Sum-rule bounds on the frontier π polarizability of trans-cinnamaldehyde

trans-Cinnamaldehyde, C₉H₈O, has the SMILES O=C/C=C/c1ccccc1, whose order numbers its heavy atoms. It is held planar, with these (y, z) in Å: O1 (−0.42, 4.70), C2 (0.26, 3.69), C3 (−0.28, 2.33), C4 (0.54, 1.26), C5 (0.19, −0.16), C6 (1.22, −1.12), C7 (0.93, −2.48), C8 (−0.40, −2.91), C9 (−1.44, −1.97), C10 (−1.15, −0.61). Hydrogens lie on the outer bisectors, with C–H = 1.09 Å. Ĥ is the Coulomb Hamiltonian of 8 of its 10 valence π electrons (62 electrons in all are frozen) in 8 orbitals: π₂² π₃² π₄² π₅² of Hartree–Fock (RHF) in 6-31G, and the lowest 4 of the 5 virtual π combinations closest to the STO-3G space. Its rounded integrals define a finite-basis problem, not the continuum one. Energies are in Eh, with totals counted from E(RHF) = −420.152 Eh. The Fock levels are π₂ −0.522 (20% on O1), π₃ −0.421 (28% on C4), π₄ −0.354, π₅ −0.320 (23% on C3), π₆ 0.123 (23% on C4), π₇ 0.219, π₈ 0.240 (23% on C2) and π₉ 0.350 (29% on C3). Percentages are uncertified weights of orbitals on atoms and, below, of vectors in excitations i → a of the RHF determinant (only the largest are listed).

ψ is the lowest of 1764 ¹A′ states (in Cs). An excited state n, at ω above it, has strength s = |⟨n|Z|ψ⟩|², where Z sums the electrons' coordinates. Bound α_zz = 2Σs/ω, and likewise α_yy, in atomic units, from the sums m_k = Σsωᵏ, which are expectation values in ψ, and a sharp floor under ω. Bounds are rounded outwards. Widths are taken from the printed bounds; other table entries, intermediate steps and diagnostics use unrounded values.

Z takes ψ into 1763 excited ¹A′ states, as 59% π₅ → π₆, 18% π₄ → π₇ and 4.3% π₃ → π₈. The lowest (45% π₄ → π₆) has ω ≥ Δ = 0.269. Both ψ and Δ come from an untimed diagonalization, and are then verified. The sums are m₀ = 11.6479, m₁ = 4.46551, m₂ = 2.11622 and m₃ = 1.39072. Putting every ω at Δ gives Unsöld's α_zz ≤ 2m₀/Δ = 23.296/0.269 ≈ 86.7. The mean is a₁ = m₁/m₀ = 0.38338, so by convexity α_zz ≥ 23.296/0.38338 ≈ 60.7. With the variance b₁² = m₂/m₀ − a₁² ≈ 0.03471, the worst case is a 2×2 matrix with elements a₁, b₁ and a* that has one level at Δ. That needs a* = 0.269 + 0.03471/(0.38338 − 0.269) ≈ 0.572, so α_zz ≤ 23.296/(0.38338 − 0.03471/0.5724) ≈ 72.2. From m₃ the true element is a₂ ≈ 1.050, and 23.296/(0.38338 − 0.03471/1.050) ≈ 66.4 is a lower bound again. In general the sums through m_2k fix k Lanczos steps, and α_zz = 2m₀/(a₁ − b₁²/(a₂ − b₂²/…)). As the derivatives of 1/ω alternate in sign, this is too low when cut off after a_k (Gauss), and too high when closed by the a* that puts a pole at Δ (Radau):
k | a_k | b_k | a* | α_zz ≥ | ≤ | width/middle
1 | 0.3834 | 0.1863 | 0.5724 | 60.7 | 72.2 | 17%
2 | 1.050 | 0.3664 | 0.5502 | 66.4 | 68.5 | 3.1%
3 | 1.086 | 0.5845 | 0.9061 | 67.34 | 67.91 | 0.84%
4 | 1.442 | 0.5863 | 0.9108 | 67.62 | 67.79 | 0.25%
5 | 1.790 | 0.6741 | 0.7856 | 67.690 | 67.730 | 0.059%
6 | 1.994 | 0.8269 | 0.8347 | 67.701 | 67.713 | 0.018%

The 6 steps take 18 ms. At k = 2, Gauss puts the rounded strengths 10.91 at 0.335 and 0.74 at 1.098, and Radau 5.77 at 0.269, 5.48 at 0.440 and 0.39 at 1.274. The uncertified spectrum's main lines are 6.96 at 0.295 (89% π₅ → π₆), 0.685 at 0.379 (30% π₅ → π₈) and 0.775 at 0.408 (25% π₂ → π₆). Radau's pole at Δ gives 63% of its bound, but the real level only 0.0065% of α_zz. The upper side has 38% of the unrounded slack. The oscillator strengths sum to 2m₁ = 8.93, against 8 active electrons.

Y takes ψ into 1763 excited ¹A′ states, as 24% π₅ → π₇, 19% π₄ → π₈ and 15% π₄ → π₆. The lowest (45% π₄ → π₆) has ω ≥ Δ = 0.269. Here m₀ = 5.465, so α_yy ≤ 10.93/0.269 ≈ 40.7, and then:
k | a_k | b_k | a* | α_yy ≥ | ≤ | width/middle
1 | 0.4590 | 0.1063 | 0.3285 | 23.8 | 25.8 | 8.1%
2 | 0.8181 | 0.3165 | 0.4736 | 24.55 | 24.83 | 1.1%
3 | 1.104 | 0.5546 | 0.7567 | 24.649 | 24.718 | 0.28%

By each table's last row, the difference α_zz − α_yy lies in [42.983, 43.064], and its sign is settled at k = 1. At a frequency ν < 0.269, 2/ω becomes 1/(ω − ν) + 1/(ω + ν). At k = 6, the ν² coefficient of α_zz lies in [657.5, 659.8], and α_zz(ν) in:
ν | k = 1 | k = 2 | k = 6
0.081 | [63.6, 78.6] | [70.5, 73.7] | [72.336, 72.369]
0.16 | [73.5, 107.2] | [85.8, 95.8] | [90.84, 91.15]
0.24 | [99.9, 318.9] | [135, 247] | [168, 185]